Grand potential of free fermions on a three-dimensional net with coordination 4 and 6 at T = 1/2

The infinite net has sites A, B and C in each cell (r₁,r₂,r₃). The bonds are A–B, A–B(0,−1,0), A–C(0,0,−1), A–C(1,−1,−1), B–C, B–C(1,0,0), B–C(0,−1,0), B–C(1,−1,0) and their translates, where a bare letter means cell 0. Spinless fermions hop with the one-particle matrix h, whose elements are −1 on every bond, at zero chemical potential. With Boltzmann's constant 1, bound W = −T ln 2 − Ω, where Ω is the grand potential per site.

Bounds are rounded outwards (lower ones down, upper ones up), and the gaps between them come from the printed numbers.

Over h's eigenvalues ε, Ω = ⟨ε⟩/2 − T⟨ln 2cosh(ε/2T)⟩. So W is the mean of g(x) = (1/2) ln cosh(√x) over the spectrum of x = h². As a sum of T ln(1 + x/ν²) over Matsubara frequencies ν, g has derivatives of alternating sign. The absolute entries of h map the site weights (3, 4, 4) to (16, 22, 22), at most 11/2 times as much, so x ≤ 121/4.

Summing the squares in a row of hᵏ gives the diagonal of h²ᵏ.
At A, h²: 4×1² = 4; h⁴: 4² + 3×2² + 14×1² = 42; h⁶: 2×11² + 2×10² + 2×5² + 2×4² + 10×3² + 10×2² + 18×1² = 672; h⁸: 42² + 36² + 2×34² + 2×24² + 2×23² + 2×22² + 2×21² + 4×20² + 2×18² + 2×14² + 6×8² + 7×6² + 6×5² + 12×4² + 8×3² + 10×2² + 22×1² = 13184.
At B, h²: 6×1² = 6; h⁴: 6² + 2×3² + 3×2² + 14×1² = 80; h⁶: 2×15² + 2×14² + 2×11² + 2×5² + 6×4² + 10×3² + 8×2² + 16×1² = 1368.
At C, h²: 6×1² = 6; h⁴: 6² + 8×2² + 10×1² = 78; h⁶: 2×15² + 2×14² + 2×10² + 4×5² + 4×4² + 8×3² + 10×2² + 18×1² = 1336; h⁸: 78² + 2×46² + 2×43² + 2×38² + 2×34² + 6×24² + 4×20² + 2×11² + 4×10² + 2×9² + 8×8² + 4×7² + 4×6² + 8×5² + 10×4² + 8×3² + 10×2² + 16×1² = 26414.

For k = 0, 1, …, the moments mₖ = ⟨xᵏ⟩ begin 1, 16/3, 200/3, 3376/3, 22168, 1431856/3, 32657504/3, 775741472/3. The means of (121/4 − x)xᵏ begin 299/12, 284/3, 2674/3, 35620/3, 579890/3, 10656140/3.

A Gauss, Radau or Lobatto rule replaces the spectrum by a few weighted nodes with the same moments up to order K, fixing none, one or both ends of x's range as nodes. The others are the roots of a polynomial that is orthogonal under the weight which vanishes at those ends. The rule integrates a Hermite interpolant of g, whose remainder has one sign, so rules with a node at 0 give lower bounds and the others upper bounds.
K = 1: Lobatto gives (299/363) g(0) + (64/363) g(121/4), so W ≥ 0.423.
   Gauss gives g(16/3), so W ≤ 0.814.
K = 2: Radau gives (43/75) g(0) + (32/75) g(25/2), so W ≥ 0.606.
   Radau gives 0.94201 g(1136/299) + 0.05799 g(121/4) ≈ 0.6011 + 0.1394, so W ≤ 0.741.
K = 3: Lobatto gives 0.4913 g(0) + 0.4826 g(1337/142) + 0.02610 g(121/4) ≈ 0 + 0.5737 + 0.0627, so W ≥ 0.636.
   Gauss, from the roots of 43x² − 866x + 1752, gives 0.8041 g(2.282) + 0.1959 g(17.86) ≈ 0.348 + 0.346, so W ≤ 0.694.
K = 4: Radau, from the roots of 219x² − 6076x + 29741, gives 0.4013 g(0) + 0.4968 g(6.347) + 0.1019 g(21.40) ≈ 0 + 0.455 + 0.200, so W ≥ 0.655.
   Radau, from the roots of 238451x² − 3806358x + 5931608, gives 0.7305 g(1.750) + 0.2555 g(14.21) + 0.01402 g(121/4) ≈ 0.255 + 0.393 + 0.034, so W ≤ 0.682.
K = 5: Lobatto, from the roots of 741451x² − 17360220x + 70460365, gives 0.3627 g(0) + 0.4900 g(5.225) + 0.1395 g(18.19) + 0.007803 g(121/4) ≈ 0 + 0.3927 + 0.2491 + 0.0188, so W ≥ 0.660.
   Gauss, from the roots of 35807x³ − 1236512x² + 9758081x − 9903776, gives 0.62519 g(1.1875) + 0.310914 g(9.96042) + 0.063892 g(23.38) ≈ 0.1575 + 0.3832 + 0.1323, so W ≤ 0.673.

Gaps are relative to the last row's midpoint, W ≈ 0.666, and some odd K are skipped.
K | W ≥ | W ≤ | gap/W
6 | 0.6636 | 0.6698 | 0.93%
7 | 0.6645 | 0.6675 | 0.45%
8 | 0.6652 | 0.6667 | 0.23%
10 | 0.66565 | 0.66605 | 0.060%
12 | 0.66578 | 0.66590 | 0.018%
14 | 0.665821 | 0.665852 | 0.0047%
These rules and 14 exact moments took 0.4 s. The high-temperature series begins 4/3 − 25/9 + 1688/135 − 47107/630 ≈ −63.71, with growing terms. Over a range of T, K = 8 gives:
T | W ≥ | W ≤
2 | 0.298931 | 0.298932
1 | 0.486941 | 0.486960
1/2 | 0.6652 | 0.6667
1/4 | 0.782 | 0.796
1/8 | 0.843 | 0.876

Now reverse the hopping's sign on the A–C(1,−1,−1) bonds.
At A, h²: 4×1² = 4; h⁴: 4² + 2×2² + 14×1² = 38; h⁶: 2×11² + 2×8² + 6×3² + 8×2² + 24×1² = 480.
At B, h²: 6×1² = 6; h⁴: 6² + 2×3² + 2×2² + 14×1² = 76; h⁶: 2×14² + 2×13² + 2×11² + 2×4² + 8×3² + 8×2² + 20×1² = 1128.
At C, h²: 6×1² = 6; h⁴: 6² + 6×2² + 10×1² = 70; h⁶: 2×14² + 2×13² + 2×8² + 2×4² + 6×3² + 8×2² + 24×1² = 1000.
The moments become 1, 16/3, 184/3, 2608/3, 41192/3, 693776/3, …, first differing at m₂. With the same K for both models, it takes K = 7 to prove that this lowers Ω, by W ≥ 0.6677 against the old bound, W ≤ 0.6675.